One electron on the bare nuclei of C₃H₅Cl (SMILES ClC1CC1)

The 9 nuclei of C₃H₅Cl are fixed by this idealized Z-matrix, in bohr and degrees:
Cl1
C2 Cl1 3.3
C3 C2 2.85 Cl1 119.5
C4 C3 2.85 C2 60 Cl1 −109
H5 C2 2.05 Cl1 111.5 C3 145
H6 C3 2.05 C2 118.5 C4 107
H7 C3 2.05 C2 117.5 C4 −108
H8 C4 2.05 C2 118.5 C3 −107
H9 C4 2.05 C2 117.5 C3 108
One nonrelativistic electron in ℝ³ has H = −½Δ − Σ Zᵢ/rᵢ in atomic units. We enclose the deepest levels of this ion, C₃H₅Cl³⁹⁺.

Bounds are rounded outwards (lower ones down, upper ones up). Percentages come from the printed numbers.

Near a nucleus Z, the other 8 attract by Φ + U₁ + U₂ + …, where the multipole Uₗ has the angular mean square (Mₗrˡ)²/(2l+1), so M₁ is the field. Its 1s level should be near e = −Z²/2 − Φ. Distances are shown rounded, but all sums use them unrounded.
Cl1: Φ = 6/3.3 + 2×6/5.32 + 1/4.48 + 2×1/5.56 + 2×1/7.02 ≈ 4.943, so e ≈ −149.443. The fields, 0.55 from C2, 0.21 from C4, 0.21 from C3, 0.050 from H5 and 4 more, combine to M₁ = 1.07; M₂ = 0.240 and M₃ = 0.059.

Cutting space into disjoint balls and their exterior, with Neumann conditions, lowers every level. For a nucleus alone in a ball of radius d, the slopes of hydrogen's regular s and p solutions at Zd give floors, in units of Z²: Cl (d = 0.9) has its first two levels above −0.501×289 and −0.126×289; C (d = 0.7) has no level under −0.522×36; H (d = 0.6) has no level under −2.557. In Cl1's ball the others attract by at most Σ Z/(distance − 0.9) ≈ 6/2.4 + 2×6/4.42 + 1/3.58 + 2×1/4.66 + 2×1/6.12, which rounds up to 6.3. The exterior's potential is harmonic, so it is lowest on some ball's surface. For each ball, here are that attraction, the floors under its first two levels, and the floor under the potential on its surface.
ball | others | first | second | surface
Cl1 | 6.3 | −151.1 | −42.8 | −25.2
C2 | 14.0 | −32.8 | – | −22.6
C3, C4 | 11.6 | −30.4 | – | −20.2
H5 (the worst H) | 12.7 | −15.3 | – | −14.4
So at most one level lies under ρ = −42.8, set by Cl1's second level, and the ground energy is at least −151.1, against −800 for the united atom. The balls tried give no ρ a full hartree above the 1s levels of C, so those aren't enclosed.

With that count, Temple's lower bound lies about σ²/(−42.8 − e) under the energy of a trial function with variance σ². A plain 1s has σ² ≈ M₁²/Z² + 9M₂²/2Z⁴ + 45M₃²/Z⁶. The factor 1 + Σ Uₗ(1/(lZ²) + r/((l+1)Z)), over l ≤ L, cancels those multipoles and gains about 9M₁²/4Z⁴ + 15M₂²/2Z⁶ + 525M₃²/8Z⁸.
Cl1: σ² ≈ 1.07²/289 + 0.240²/18560 + 0.059²/536390 ≈ 0.0040, and with every remainder bounded it is at most 0.0040, costing 0.0040/107 = 3.7×10⁻⁵. Polarizing gains 3.1×10⁻⁵ + 1.8×10⁻⁸ + 3.3×10⁻¹¹, and leaves σ² ≤ 3.4×10⁻⁶, 1.4×10⁻⁸, 6.9×10⁻⁹ for L = 1, 2, 3.

Temple's and Ritz's bounds take 90 ms of interval arithmetic. The table has the level's enclosure without polarization, its widths before rounding as L grows, and the best enclosure.
level | near | L=0 | widths at L=1, 2, 3 | best | width/Φ
1 | Cl1 | [−149.443410, −149.443372] | 3×10⁻⁸, 1×10⁻¹⁰, 7×10⁻¹¹ | [−149.443403266, −149.443403265] | 2×10⁻⁸%

To more digits Cl1's e is in [−149.4433726, −149.4433725], so level 1 lies between 3.06×10⁻⁵ and 3.08×10⁻⁵ below it. The balls' −151.1 was 1.1% too low.